Ground-state phase diagram of the hard-core lattice gas on the square lattice

The infinite square lattice consists of the integer points (x, y), with metric R² = x² + y². Each site has an occupation n = 0 or 1, and H = Σ V nᵢnⱼ − Σ μ nᵢ, counting each pair once, with couplings labelled by symmetry class. No two particles may form a pair of class 1, 2, 3, 4, 5 or 6.

class | R² | example | pairs per site
1 | 1 | (0,0) to (1,0) | 2
2 | 2 | (0,0) to (1,1) | 2
3 | 4 | (0,0) to (2,0) | 2
4 | 5 | (0,0) to (2,1) | 4
5 | 8 | (0,0) to (2,2) | 2
6 | 9 | (0,0) to (3,0) | 2
7 | 10 | (0,0) to (3,1) | 4
8 | 13 | (0,0) to (3,2) | 4
10 | 17 | (−3,0) to (1,1) | 4

Bound the ground-state energy per site, E₀, for all real V₇, V₈, V₁₀ and μ.

With spatial averages θ = ⟨n⟩ and P = ⟨nᵢnⱼ⟩, the energy per site is E = −μθ + 4V₇P₇ + 4V₈P₈ + 4V₁₀P₁₀. An inequality that holds in every state of a small cluster can be averaged over all the cluster's symmetry images. That makes it a linear constraint on these moments in any configuration, periodic or not. Below, a, b, c, … are the values on a cluster's sites, in order, and brackets give the classes of their pairs.

On the 5-site cluster a (0,0), b (1,0), c (4,1), d (0,2), e (1,2) [ab, ad, ae, bd, be, de excluded; bc, ce in class 7; ac, cd in 10], L₁ = ⟨c(1−a)(1−b)(1−d)(1−e)⟩ = θ − 2P₇ − 2P₁₀ ≥ 0.
On the 8-site cluster a (1,−3), b (−1,0), c (0,0), d (2,0), e (3,0), f (0,1), g (1,1), k (2,1), add these lines, whose means follow the arrows:
  a → θ
  bk + ef − (ac + ad) → 0, in class 7
  −(ab + ae) → −2P₈
  −(af + ak) → −2P₁₀
  be − ag → 0, in a further class 9, with R² = 16
Over 22 allowed states the least sum is 0, so L₂ = θ − 2P₈ − 2P₁₀ ≥ 0.
On a (0,0), b (1,0), c (2,0), d (3,0), e (0,1), f (3,1), g (0,2), k (3,2), l (0,3), m (1,3), o (2,3), p (3,3), add:
  a + d + l + p → 4θ
  −(af + am + bl + cp + de + do + gp + kl) → −8P₇
  −(ak + ao + bp + cl + dg + dm + ep + fl) → −8P₈
Over 35 allowed states the least sum is 0, so L₃ = θ − 2P₇ − 2P₈ ≥ 0.
On a (0,−1), b (1,−1), c (2,−1), d (−1,0), e (0,0), f (1,0), g (2,0), k (−1,1), l (0,1), m (1,1), o (2,1), p (0,2), r (1,2), s (2,2) [79 pairs excluded; ar, bp, bs, cd, cr, do, gk, ks in 7; as, ck, cp, ds in 8], the integer N = a+b+c+d+e+f+g+k+l+m+o+p+r+s has ⟨N⟩ = 14θ and ⟨N²⟩ = 14θ + 16P₇ + 8P₈, so (N−1)(N−2) ≥ 0 gives L₄ = 1 − 14θ + 8P₇ + 4P₈ ≥ 0.
On a (0,−1), b (1,−1), c (2,−1), d (−1,0), e (0,0), f (1,0), g (2,0), k (3,0), l (−1,1), m (0,1), o (1,1), p (2,1), r (3,1), s (0,2), t (1,2), u (2,2), v (1,3), add:
  2v − (a + b + c + d + e + f + g + k + l + m + o + p + r + s + t + u) → −14θ
  ak + at + bs + bu + cd + ct + dp + er + gl + km + lu + rs − 2(ev + gv) → 8P₇
  ar + au + cl + cs + du + ks → 6P₈
  dr + kl − 2(av + cv) → −2P₁₀
  dk + lr − 2bv → 0, in class 9
Over 50 allowed states the least sum is −1, so L₅ = 1 − 14θ + 8P₇ + 6P₈ − 2P₁₀ ≥ 0.
On a (0,−1), b (1,−1), c (2,−1), d (−1,0), e (0,0), f (1,0), g (2,0), k (3,0), l (−1,1), m (0,1), o (1,1), p (2,1), r (3,1), s (−1,2), t (0,2), u (1,2), v (2,2), w (0,3), β (1,3), add:
  r + β − (k + w) − 3(c + s) − 4(a + b + d + e + f + g + l + m + o + p + t + u + v) → −58θ
  4(au + bt + bv + dp + gl + lv) + 3(ak + as + cd + cu + dw + ps) + fw + km − (er + eβ + gβ + rt) → 40P₇
  4(av + dv) + 3(bs + cl + ct + gs) + ar + dβ + gw + kt − 2(kβ + rw) → 20P₈
  bw + kl − (aβ + dr) − 2(cβ + rs) → −4P₁₀
  aw + dk − (bβ + lr) → 0, in class 9
  2cs − 2kw → 0, in a further class 11, with R² = 18
Over 74 allowed states the least sum is −4, so L₆ = 2 − 29θ + 20P₇ + 10P₈ − 2P₁₀ ≥ 0.
On a (−1,−1), b (0,−1), c (1,−1), d (2,−1), e (−1,0), f (0,0), g (1,0), k (2,0), l (3,0), m (−1,1), o (0,1), p (1,1), r (2,1), s (3,1), t (−1,2), u (0,2), v (1,2), w (2,2), β (0,3), γ (1,3), add:
  l + β − (s + γ) − 2(a + b + c + d + e + f + g + k + m + o + p + r + t + u + v + w) → −32θ
  3(bl + eβ) + 2(ak + au + bt + bv + cu + cw + de + dv + er + km + mw + rt) + fs + fγ + kγ + su − (gβ + lo) → 32P₇
  2(ar + av + bw + ct + dm + du + ew + kt) + bs + eγ − (kβ + lu) → 16P₈
  al + aβ + bγ + dγ + es + st − (cβ + lm) → 4P₁₀
  cγ + ms − (bβ + el) → 0, in class 9
  2(aw + dt) − 4lβ → 0, in class 11
  as + aγ − (dβ + lt) → 0, in a further class 12, with R² = 20
Over 91 allowed states the least sum is −2, so L₇ = 1 − 16θ + 16P₇ + 8P₈ + 2P₁₀ ≥ 0.

These, with the obvious P₇ ≥ 0, P₈ ≥ 0 and P₁₀ ≥ 0, enclose a polytope with 7 vertices. As E is linear, its least value at a vertex bounds E₀ from below.

vertex | k with Lₖ = 0 | θ | P₇ | P₈ | P₁₀ | E
I | 1, 2, 3 | 0 | 0 | 0 | 0 | 0
II | 1, 3, 4, 5 | 1/10 | 1/20 | 0 | 0 | (2V₇ − μ)/10
III | 1, 2, 3, 4, 5, 6 | 1/11 | 1/44 | 1/44 | 1/44 | (V₇ + V₈ + V₁₀ − μ)/11
IV | 4, 5, 6, 7 | 1/12 | 1/48 | 0 | 0 | (V₇ − μ)/12
V | 2, 3, 4, 6, 7 | 1/12 | 0 | 1/24 | 0 | (2V₈ − μ)/12
VI | 1, 2, 5, 6, 7 | 1/15 | 0 | 0 | 1/30 | (2V₁₀ − μ)/15
VII | 7 | 1/16 | 0 | 0 | 0 | −μ/16

Periodic structures realize these:
I: the empty lattice.
II: particles only where 3x − y ≡ 0 mod 10 (10-site √10×√10 cell).
III: particles only where 3x − y ≡ 0 mod 11 (11-site cell).
IV: particles only where 3x − y ≡ 0 mod 12 (12-site cell).
V: particles only where 3x + 2y ≡ 0 mod 12 (12-site cell).
VI: particles only where 4x − y ≡ 0 mod 15 (15-site cell).
VII: particles only at (0,0), with periods (4,0), (0,4) (16-site 4×4 cell).

As all 7 are realized, the bound is always exact. A realized vertex is a ground state wherever no adjacent vertex (in brackets) is lower, for example:
V: μ ≥ 2V₈ (I), 12V₇ ≥ 10V₈ + μ (II), 12V₇ + 12V₁₀ ≥ 10V₈ + μ (III), V₇ ≥ 2V₈ (IV), 8V₁₀ + μ ≥ 10V₈ (VI), μ ≥ 8V₈ (VII).
VI: μ ≥ 2V₁₀ (I), 6V₇ ≥ 4V₁₀ + μ (II), 15V₇ + 15V₈ ≥ 7V₁₀ + 4μ (III), 5V₇ ≥ 8V₁₀ + μ (IV), 10V₈ ≥ 8V₁₀ + μ (V), μ ≥ 32V₁₀ (VII).
VII: μ ≥ 0 (I), 4V₇ ≥ μ (IV), 8V₈ ≥ μ (V), 32V₁₀ ≥ μ (VI).

The last table starts from the box in which each moment has its own range, and admits the Lₖ by cluster size. It counts the region's vertices and those that a structure realizes. The searches whose results were kept took 1 s, with candidate clusters and inequalities already listed.

inequalities | vertices | realized | relative volume
none | 16 | 1 | 3000000
up to 5 sites | 8 | 1 | 125000
up to 8 sites | 6 | 1 | 31300
up to 12 sites | 6 | 1 | 23500
up to 14 sites | 6 | 4 | 1.09
up to 17 sites | 7 | 5 | 1.05
up to 19 sites | 7 | 6 | 1.02
up to 20 sites | 7 | 7 | 1.00